Order of two Bloch levels at k = (1/2, 1/2, 0) in a body-centred tetragonal lattice with space group I4₁/amd

A particle in the infinite continuum has H = −∇² + V, with

V = 1.5 C₁ + 0.8 C₂
C₁ = cos x cos z − sin y sin z
C₂ = cos 2x − cos 2y

The coordinates are the phases bᵢ·r of the conventional cell's reciprocal basis, so ∇² = ∂x² + ∂y² + 0.75∂z², with energies in units of ħ²b₁²/2m. Reciprocal vectors G = (h, j, l) have integer entries with h + j + l even, and |G|² = h² + j² + 0.75l².

At Bloch vector k = (1/2, 1/2, 0), sector A is odd under (x, y, z) → (−y + π/2, −x + 3π/2, z + π/2) and (−x, −y, −z). Sector B is even under (−x, −y + π, z), and odd under (y + π/2, x + 3π/2, −z + π/2). Bound their lowest levels, E_A and E_B, and Δ = E_B − E_A.

Bounds are rounded outwards (lower ones down, upper ones up). Percentages, and bounds on Δ for this V, come from the printed numbers.

Term by term V ≥ −(1.5×2 + 0.8×2) = −4.6, and subdividing the cell proves V ≥ v = −1.96.

Sector A has symmetrized waves of kinetic energy 1.25, 2.5, 3.25, …, of which eleven are needed.

function | kinetic energy t | mean square
f₁ = sin(x/2 − y/2 − z) | 1.25 | 1/2
f₂ = sin(3x/2 − y/2) − sin(x/2 − 3y/2) | 2.5 | 1
f₃ = sin(3x/2 + y/2 + z) + sin(x/2 + 3y/2 − z) | 3.25 | 1
f₄ = sin(3x/2 + y/2 − z) − sin(x/2 + 3y/2 + z) | 3.25 | 1
f₅ = sin(x/2 + y/2) cos 2z | 3.5 | 1/4
f₆ = sin(3x/2 − 3y/2 + z) | 5.25 | 1/2
f₇ = sin(3x/2 − y/2 − 2z) + sin(x/2 − 3y/2 − 2z) | 5.5 | 1
f₈ = sin(5x/2 − y/2 + z) + sin(x/2 − 5y/2 + z) | 7.25 | 1
f₉ = sin(5x/2 − y/2 − z) − sin(x/2 − 5y/2 − z) | 7.25 | 1
f₁₀ = sin(5x/2 − 3y/2) + sin(3x/2 − 5y/2) | 8.5 | 1
f₁₁ = sin(7x/2 − y/2) + sin(x/2 − 7y/2) | 12.5 | 1

C₁f₁ = (1/4) f₂ − (1/2) f₅ + (1/4) f₇
C₂f₁ = −(1/2) f₃ + (1/2) f₉
Vf₁ = 0.375 f₂ − 0.4 f₃ − 0.75 f₅ + 0.375 f₇ + 0.4 f₉
C₁f₂ = (1/2) f₁ + (1/4) f₃ − (1/4) f₄ − (1/2) f₆ + (1/4) f₈ + (1/4) f₉
C₂f₂ = −(1/2) f₁₀ + (1/2) f₁₁
Vf₂ = 0.75 f₁ + 0.375 f₃ − 0.375 f₄ − 0.75 f₆ + 0.375 f₈ + 0.375 f₉ − 0.4 f₁₀ + 0.4 f₁₁

So f₁ has energy θ = 1.25, and squared couplings (after normalization) w₂ = 0.375²×2 = 0.28125, w₃ = 0.4²×2 = 0.32, w₅ = 0.75²/2 = 0.28125, w₇ = 0.375²×2 = 0.28125 and w₉ = 0.4²×2 = 0.32. Orthogonal to f₁ and f₂, H ≥ t + v ≥ 3.25 − 1.96 = 1.29. So E = 0.28 is a lower bound if the Schur complement of H − E on f₁ and f₂ is nonnegative. Each other function lowers that by at most the product of its couplings over t + v − E, which leaves 1/2 × [[a, b], [b, c]], with
a = 0.97 − 0.32/1.01 − 0.28125/1.26 − 0.28125/3.26 − 0.32/5.01 ≥ 0.279
c = 4.44 − 0.5625/1.01 − 0.5625/3.01 − 0.5625/5.01 − 0.32/6.26 − 0.32/10.26 ≥ 3.501
|b| = |0.75 + 0.3/1.01 − 0.3/5.01| ≤ 0.988
As a > 0 and ac ≥ b², E_A ≥ 0.28. From above, f₁ + u f₂ has energy (1.25 + 1.5 u + 5 u²)/(1 + 2 u²), and u = −0.26 gives E_A ≤ 1.06.

Sector B starts at t = 0.5, 1.25, 2.5, …, of which nine are needed.

function | t | mean square
g₁ = cos(x/2 + y/2) + sin(x/2 + y/2) | 0.5 | 1
g₂ = sin(x/2 − y/2 + z) − cos(x/2 − y/2 − z) | 1.25 | 1
g₃ = cos(3x/2 − y/2) − sin(3x/2 − y/2) − cos(x/2 − 3y/2) − sin(x/2 − 3y/2) | 2.5 | 2
g₄ = cos(3x/2 + y/2 + z) + sin(3x/2 + y/2 − z) + sin(x/2 + 3y/2 + z) − cos(x/2 + 3y/2 − z) | 3.25 | 2
g₅ = sin(3x/2 + y/2 + z) + cos(3x/2 + y/2 − z) + cos(x/2 + 3y/2 + z) − sin(x/2 + 3y/2 − z) | 3.25 | 2
g₆ = cos(x/2 + y/2) sin 2z + sin(x/2 + y/2) sin 2z | 3.5 | 1/2
g₇ = sin(3x/2 − y/2 + 2z) − cos(3x/2 − y/2 − 2z) − sin(x/2 − 3y/2 + 2z) − cos(x/2 − 3y/2 − 2z) | 5.5 | 2
g₈ = cos(5x/2 + y/2) + sin(5x/2 + y/2) − cos(x/2 + 5y/2) − sin(x/2 + 5y/2) | 6.5 | 2
g₉ = sin(5x/2 − y/2 + z) − cos(5x/2 − y/2 − z) − sin(x/2 − 5y/2 + z) + cos(x/2 − 5y/2 − z) | 7.25 | 2

C₁g₁ = −(1/2) g₂ + (1/4) g₄ + (1/4) g₅
C₂g₁ = (1/2) g₃ + (1/2) g₈
Vg₁ = −0.75 g₂ + 0.4 g₃ + 0.375 g₄ + 0.375 g₅ + 0.4 g₈
C₁g₂ = −(1/2) g₁ − (1/4) g₃ + (1/2) g₆ + (1/4) g₇
C₂g₂ = −(1/2) g₄ + (1/2) g₉
Vg₂ = −0.75 g₁ − 0.375 g₃ − 0.4 g₄ + 0.75 g₆ + 0.375 g₇ + 0.4 g₉

Here θ = 0.5, and w₂ = 0.75² = 0.5625, w₃ = 0.4²×2 = 0.32, w₄ = 0.375²×2 = 0.28125, w₅ = 0.375²×2 = 0.28125 and w₈ = 0.4²×2 = 0.32. Keeping g₁ and g₂, with E = −0.34 below 2.5 − 1.96:
a = 0.84 − 0.32/0.88 − 0.5625/1.63 − 0.32/4.88 ≥ 0.065
c = 1.59 − 0.28125/0.88 − 0.32/1.63 − 0.28125/1.88 − 0.28125/3.88 − 0.32/5.63 ≥ 0.795
|b| = |−0.75 + 0.3/0.88 + 0.3/1.63| ≤ 0.226
As a > 0 and ac ≥ b², E_B ≥ −0.34. From above, g₁ + u g₂ has energy (0.5 − 1.5 u + 1.25 u²)/(1 + u²), and u = 0.62 gives E_B ≤ 0.04.

So far −1.4 ≤ Δ ≤ −0.24, which already puts B lower. Now let P project on a sector's n functions of least kinetic energy, listed above or not. Ritz's upper bound ignores the rest. Schur's lower bound keeps the couplings to them, but lowers V to −1.96 among them. Aronszajn's lowers W = V + 1.96 ≥ 0 to WP(PWP)⁻¹PW, and also bounds the second level, which Temple's inequality needs.

sector | n | Ritz (upper) | Schur | Aronszajn | Temple | (upper − best lower)/splitting | time
A | 1 | 1.25 | 0.06 | 0.29 | no bound | 111% | 4 ms
A | 4 | 0.87 | 0.55 | 0.61 | 0.09 | 30% | 4 ms
A | 9 | 0.765 | 0.717 | 0.721 | 0.602 | 5.1% | 5 ms
A | 20 | 0.7321 | 0.7280 | 0.7281 | 0.7063 | 0.46% | 5 ms
A | 46 | 0.728642 | 0.728591 | 0.728592 | 0.728055 | 0.0058% | 9 ms
A | 105 | 0.72859597 | 0.72859579 | 0.72859579 | 0.72859261 | 2.1×10⁻⁵% | 24 ms
B | 1 | 0.50 | −1.18 | −0.86 | no bound | 157% | 4 ms
B | 3 | 0.02 | −0.29 | −0.23 | −1.18 | 29% | 4 ms
B | 7 | −0.079 | −0.160 | −0.152 | −0.455 | 8.4% | 4 ms
B | 16 | −0.1337 | −0.1375 | −0.1372 | −0.1643 | 0.40% | 5 ms
B | 36 | −0.13649 | −0.13668 | −0.13667 | −0.13901 | 0.021% | 7 ms
B | 81 | −0.13665251 | −0.13665334 | −0.13665332 | −0.13667346 | 9.4×10⁻⁵% | 15 ms

Hence −0.86524929 ≤ Δ ≤ −0.86524830, and B is lower. Among all the levels at this k (uncertified), E_A is shared by bands 3 and 4 and E_B is shared by bands 1 and 2.

First-order perturbation theory gives Δ = −0.75. Second order gives 1.25 − 0.28125/1.25 − 0.32/2 − 0.28125/2.25 − 0.28125/4.25 − 0.32/6 ≈ 0.6205 for A, which is provably too low, by about 12% of |Δ|. For B it gives 0.5 − 0.5625/0.75 − 0.32/2 − 0.5625/2.75 − 0.32/6 ≈ −0.6679, which is provably too low, by about 61% of |Δ|.

By Hellmann–Feynman, ⟨C⟩ is a level's slope in that term's amplitude. Every term has mean 0 in f₁ and g₁. The means in the converged states are uncertified, and the last column is proved.

term | mean in state A | in state B | Δ without the term
C₁ | −0.39 | −0.51 | [−0.751, −0.749]
C₂ | −0.38 | −0.23 | [−1.04, −1.03]